The spinless Salpeter equation for a particle of mass 1 in a charge screened by an exponential cloud

In the continuum in three dimensions (ħ = c = 1), H = √(p² + 1) + V(r), with V = −0.2(1/r + 0.01)e^(−0.02r). Bound the lowest level E for ℓ = 0 and 1. Gaps are relative to the binding energy below 1.

Bounds are rounded outwards (lower ones down, upper ones up). Gaps and other percentages come from the printed numbers.

Two local substitutes for the root give lower bounds. One is Herbst's inequality, which in the sector ℓ is |p| ≥ C/r with C = 2Γ(ℓ/2 + 1)²/Γ(ℓ/2 + ½)². It's applied after √(p² + 1) ≥ s|p| + √(1 − s²) for any s in [0, 1]. The other uses that the square root is operator monotone: for any φ(r), 1 + p² ≥ M = 1 + φ′ + (2ℓ + 2)φ/r − φ², so H ≥ V + √M if M ≥ 0. From above, the root lies below each tangent (1 + p² + μ²)/(2μ), which gives a Schrödinger operator, and Ritz's method can take it exactly in momentum space. All bounds are proved in interval arithmetic. Brackets show the gap to the best bound on the other side.

For ℓ = 0, where the binding energy is about 0.0189 (uncertified):
- With C = 2/π and s = 0.32, V + 0.32C/r ≥ 0, with its minimum at r → ∞, and the mass adds about 0.94742, so E ≥ 0.9474 (178%).
- φ = 0.06/r + 0.199r/√(0.04 + r²) gives M = 0.0564/r² + 1 + 0.57312/√(0.04 + r²) − 0.039601r²/(0.04 + r²) − 0.199r²/(0.04 + r²)^(3/2) and E ≥ 0.9799 (6.4%), tightest at r ≈ 2.1 and ∞.
- φ = 0.06/r + 0.1956r/√(0.04 + r²) + 0.0022r e^(−0.1r) gives M = 0.0564/r² + 1 + 0.006336e^(−0.1r) − 0.00022r e^(−0.1r) − 0.00000484r²e^(−0.2r) + 0.563328/√(0.04 + r²) − 0.00086064r²e^(−0.1r)/√(0.04 + r²) − 0.03825936r²/(0.04 + r²) − 0.1956r²/(0.04 + r²)^(3/2) and E ≥ 0.98066 (2.4%), tightest at r ≈ 1.9, 11 and ∞.
- φ = 0.065/r + 0.161r/√(0.04 + r²) + 0.00193r e^(−0.1r) + 0.0339r/√(1 + r²) gives E ≥ 0.98081 (1.6%), tightest at r ≈ 0.65, 2.3 and 9.8.
- The best φ solves a Klein–Gordon problem: a validated node count shows 1 + p² ≥ max(0.98089 − V, 0)², so E ≥ 0.98089 (1.2%).
- The nonrelativistic tangent μ = 1 adds 1 to the level of p²/2 + V, at most −0.018008, so E ≤ 0.98200 (5.9%).
- The tangent μ = 1.021 adds about 1.000216 to the level of p²/2.042 + V, at most −0.018428, so E ≤ 0.98179 (4.8%).
- The radial function e^(−0.21r) has ⟨V⟩ = −213003/5324000 ≈ −0.040008 and ⟨p²⟩ = 0.0441, so Jensen's inequality would put its kinetic term below 1.021813. Its momentum density, ∝ p²/(p² + 0.0441)⁴, gives about 1.021245, so E ≤ 0.98124 (1.9%).
- Polynomials of 4, 6 and 8 terms times e^(−0.4r) give E ≤ 0.981225, 0.981122 and 0.981111 (1.2 s).
So 0.98089 ≤ E ≤ 0.981111, a gap of 1.2%. The last Ritz step gained 5.0% of that.

For ℓ = 1, where the binding energy is about 0.00310 (uncertified):
- With C = π/2 and s = 0.13, V + 0.13C/r ≥ 0, with its minimum at r → ∞, and the mass adds about 0.991514, so E ≥ 0.99151 (174%).
- φ = 1.5/r gives M = 2.25/r² + 1 and E ≥ 0.99305 (124%), tightest at r ≈ 11.
- φ = 0.02/r + 12/(100 + r) gives M = 0.0596/r² + 1 + 47.52/(r(100 + r)) − 156/(100 + r)² and E ≥ 0.99650 (13%), tightest at r ≈ 20.
- φ = 0.016/r + 9.99/(100 + r) + 0.000966r e^(−0.01r) gives M = 0.047744/r² + 1 + 0.004799088e^(−0.01r) − 0.00000966r e^(−0.01r) − 0.000000933156r²e^(−0.02r) + 39.64032/(r(100 + r)) − 0.01930068r e^(−0.01r)/(100 + r) − 109.7901/(100 + r)² and E ≥ 0.9968922 (0.21%), tightest at r ≈ 10 and 27.
- The best φ gives E ≥ 0.99689860 (0.0079%).
- The nonrelativistic tangent μ = 1 adds 1 to the level of p²/2 + V, at most −0.003073002, so E ≤ 0.99692700 (0.92%).
- The tangent μ = 1.0049 adds about 1.000011946 to the level of p²/2.0098 + V, at most −0.003096889, so E ≤ 0.99691506 (0.53%).
- The radial function r e^(−0.1r) has ⟨V⟩ = −1300/161051 ≈ −0.008071977 and ⟨p²⟩ = 0.01, so Jensen's inequality would put its kinetic term below 1.004987563. Its momentum density, ∝ p⁴/(p² + 0.01)⁶, gives about 1.004971808, so E ≤ 0.99689984 (0.040%).
- Polynomials of 4, 6 and 8 terms times r e^(−0.15r) give E ≤ 0.996901431, 0.996898903 and 0.996898845 (1.5 s).
So 0.99689860 ≤ E ≤ 0.996898845, a gap of 0.0079%. The last Ritz step gained 24% of that.

The step from ℓ = 0 to ℓ = 1 is therefore between 0.01578 and 0.01601.